A sum of squares for a cluster–Ising model on a triangle with a tail

Each site has a spin ½ with Pauli matrices X, Y, Z, and a string is a product of these. Enclose the lowest eigenvalue E₀ of
  (a) H = −3X₁Z₂Z₃ − 3Z₁X₂Z₃ − Z₁Z₂X₃Z₄ − 2Z₃X₄ + 4Z₁Z₂ + 4Z₁Z₃ + 4Z₂Z₃ + 3Z₃Z₄
  (b) H = −X₁Z₂Z₃ − 4Z₁X₂Z₃ − Z₁Z₂X₃Z₄ − 4Z₃X₄ − 4Z₁Z₂ − 4Z₁Z₃ − 4Z₂Z₃ − Z₃Z₄

Bounds are rounded outwards (lower ones down, upper ones up). Unless stated otherwise, percentages come from the rounded numbers as printed.

(a) Giving each term its own lowest eigenvalue, E₀ ≥ −24. The aim is to write the energy as a constant plus squares A†A, whose means cannot be negative. H is unchanged by the site permutation (1 2). Average the ground state over the group that this generates, and write ≃ between operators that then have equal means. Then H ≃ −6Z₁X₂Z₃ − Z₁Z₂X₃Z₄ − 2Z₃X₄ + 4Z₁Z₂ + 8Z₁Z₃ + 3Z₃Z₄. In A†A, two strings with real coefficients leave a cross term only if they commute, and a relative factor i reverses that. Take
  A₁ = 4 − 5Z₂Z₃ + 8X₁ − 4iY₁Z₃ − 3Z₁Z₂Y₃Y₄
    A₁†A₁ = 130 − 40Z₂Z₃ + 64X₁ − 24Z₁Z₂Y₃Y₄ − 80X₁Z₂Z₃ + 64Z₁Z₃ ≃ 130 + 24Z₁Z₃ + 64X₁ − 24Z₁Z₂Y₃Y₄ − 80Z₁X₂Z₃
  A₂ = 6 − 4Z₁X₂Z₃ + 3Z₁Z₂ + 2Z₁Z₃ + 3Z₂Z₃
    A₂² = 74 − 48Z₁X₂Z₃ + 48Z₁Z₂ + 42Z₁Z₃ + 48Z₂Z₃ − 16X₂ ≃ 74 − 48Z₁X₂Z₃ + 48Z₁Z₂ + 90Z₁Z₃ − 16X₁
  A₃ = 4Z₃ + 3Z₄ − 2X₄ − iZ₁Z₂Y₃Z₄
    A₃†A₃ = 30 + 24Z₃Z₄ − 16Z₃X₄ − 8Z₁Z₂X₃Z₄ + 4Z₁Z₂Y₃Y₄
Let W = A₁†A₁ + 4A₂² + 6A₃†A₃, and compare it with the energy term by term:
operator | coefficient in W | in 48H
Z₁X₂Z₃ | −80 + 4·(−48) = −272 | −288
Z₁Z₂X₃Z₄ | 6·(−8) = −48 | −48
Z₃X₄ | 6·(−16) = −96 | −96
Z₁Z₂ | 4·48 = 192 | 192
Z₁Z₃ | 24 + 4·90 = 384 | 384
Z₃Z₄ | 6·24 = 144 | 144
X₁ | 64 + 4·(−16) = 0 | 0
Z₁Z₂Y₃Y₄ | −24 + 6·4 = 0 | 0
1 | 130 + 4·74 + 6·30 = 606 | 0
So 48H ≃ W − 606 − 16Z₁X₂Z₃. As ⟨W⟩ ≥ 0 and no string's mean exceeds 1 in size, E₀ ≥ (−606 − 16)/48 = −311/24 ≥ −12.9584.

For an upper bound, start from the state with Z₁X₂Z₃ = X₁Z₂Z₃ = Z₃X₄ = Z₁Z₂X₃Z₄ = 1. With c = cos θ and s = sin θ, U = exp(iθG/2) has U†PU = cP + i·sPG if P anticommutes with G. Apply U in turn for
  G = Z₁Y₂, c₁ = 21/29, s₁ = −20/29
  G = Y₄, c₂ = 21/29, s₂ = −20/29
  G = Y₂Z₃, c₃ = 12/13, s₃ = −5/13
Only products of the fixed strings have nonzero means in the starting state, so ⟨X₁Z₂Z₃⟩ = c₃ = 12/13, ⟨Z₁X₂Z₃⟩ = c₁c₃ = 252/377, ⟨Z₁Z₂X₃Z₄⟩ = c₁c₂ = 441/841, ⟨Z₃X₄⟩ = c₂ = 21/29, ⟨Z₁Z₂⟩ = c₁s₃ = −105/377, ⟨Z₁Z₃⟩ = 0, ⟨Z₂Z₃⟩ = s₁c₃ = −240/377, ⟨Z₃Z₄⟩ = s₂ = −20/29. This gives ⟨H⟩ = −3·(12/13) − 3·(252/377) − 441/841 − 2·(21/29) + 4·(−105/377) + 4·(−240/377) + 3·(−20/29) ≤ −12.4766.

Hence −12.9584 ≤ E₀ ≤ −12.4766, a gap of 3.9% of the trial energy's depth below the spectrum's mean (at 0). Numerically (uncertified) E₀ ≈ −12.7882, so the upper bound has 65% of the slack. Of the unrounded lower bound's slack in the ground state, in shares rounded to add up, the squares in turn hold 23%, 30%, 19%, and the leftover terms 28%.

(b) Term by term, E₀ ≥ −23. Take
  A₁ = 5 − X₁Z₂Z₃ − 4Z₁Z₂ − 2X₂ − iZ₁Y₂X₃Z₄
    A₁†A₁ = 47 − 10X₁Z₂Z₃ − 40Z₁Z₂ − 20X₂ + 2Y₁X₂Y₃Z₄ + 8X₂X₃Z₄ − 4Z₁Z₂X₃Z₄
  A₂ = 5Z₂ − 5Z₃ + 6Z₁X₂ − 3X₂Z₃ − Z₁X₃Z₄
    A₂² = 96 − 50Z₂Z₃ − 10Z₁Z₂X₃Z₄ − 60Z₁X₂Z₃ + 30X₂ − 36Z₁Z₃ − 12X₂X₃Z₄
  A₃ = 4Z₃ − Z₄ − 4X₄
    A₃² = 33 − 8Z₃Z₄ − 32Z₃X₄
Let W = 9A₁†A₁ + 6A₂² + 11A₃²:
operator | in W | in 90H
X₁Z₂Z₃ | 9·(−10) = −90 | −90
Z₁X₂Z₃ | 6·(−60) = −360 | −360
Z₁Z₂X₃Z₄ | 9·(−4) + 6·(−10) = −96 | −90
Z₃X₄ | 11·(−32) = −352 | −360
Z₁Z₂ | 9·(−40) = −360 | −360
Z₁Z₃ | 6·(−36) = −216 | −360
Z₂Z₃ | 6·(−50) = −300 | −360
Z₃Z₄ | 11·(−8) = −88 | −90
X₂ | 9·(−20) + 6·30 = 0 | 0
Y₁X₂Y₃Z₄ | 9·2 = 18 | 0
X₂X₃Z₄ | 9·8 + 6·(−12) = 0 | 0
1 | 9·47 + 6·96 + 11·33 = 1362 | 0
So 90H = W − 1362 + 6Z₁Z₂X₃Z₄ − 8Z₃X₄ − 144Z₁Z₃ − 60Z₂Z₃ − 2Z₃Z₄ − 18Y₁X₂Y₃Z₄. Thus E₀ ≥ (−1362 − 6 − 8 − 144 − 60 − 2 − 18)/90 = −160/9 ≥ −17.7778.

For an upper bound, take these blocks side by side (unnormalized, with Z = 1 on ↑):
  4|↑↑⟩ + |↑↓⟩ on sites 1 and 2, with ⟨Z₁⟩ = 1, ⟨Z₂⟩ = ⟨Z₁Z₂⟩ = 15/17, ⟨X₁Z₂⟩ = 0, ⟨Z₁X₂⟩ = 8/17
  4|↑↑⟩ + 3|↑↓⟩ on sites 3 and 4, with ⟨Z₃⟩ = 1, ⟨X₃Z₄⟩ = 0, ⟨Z₃X₄⟩ = 24/25, ⟨Z₃Z₄⟩ = 7/25
A term's mean is the product of its parts' means in the blocks. This gives ⟨H⟩ = −4·(8/17) − 4·(24/25) − 4·(15/17) − 4 − 4·(15/17) − 7/25 = −7251/425 ≤ −17.0611.

Hence −17.7778 ≤ E₀ ≤ −17.0611, a gap of 4.2% of the trial energy's depth below the spectrum's mean (at 0). Numerically E₀ ≈ −17.2844, so the lower bound has 69% of the slack. The squares hold 24%, 25%, 1%, and the leftover terms 50%.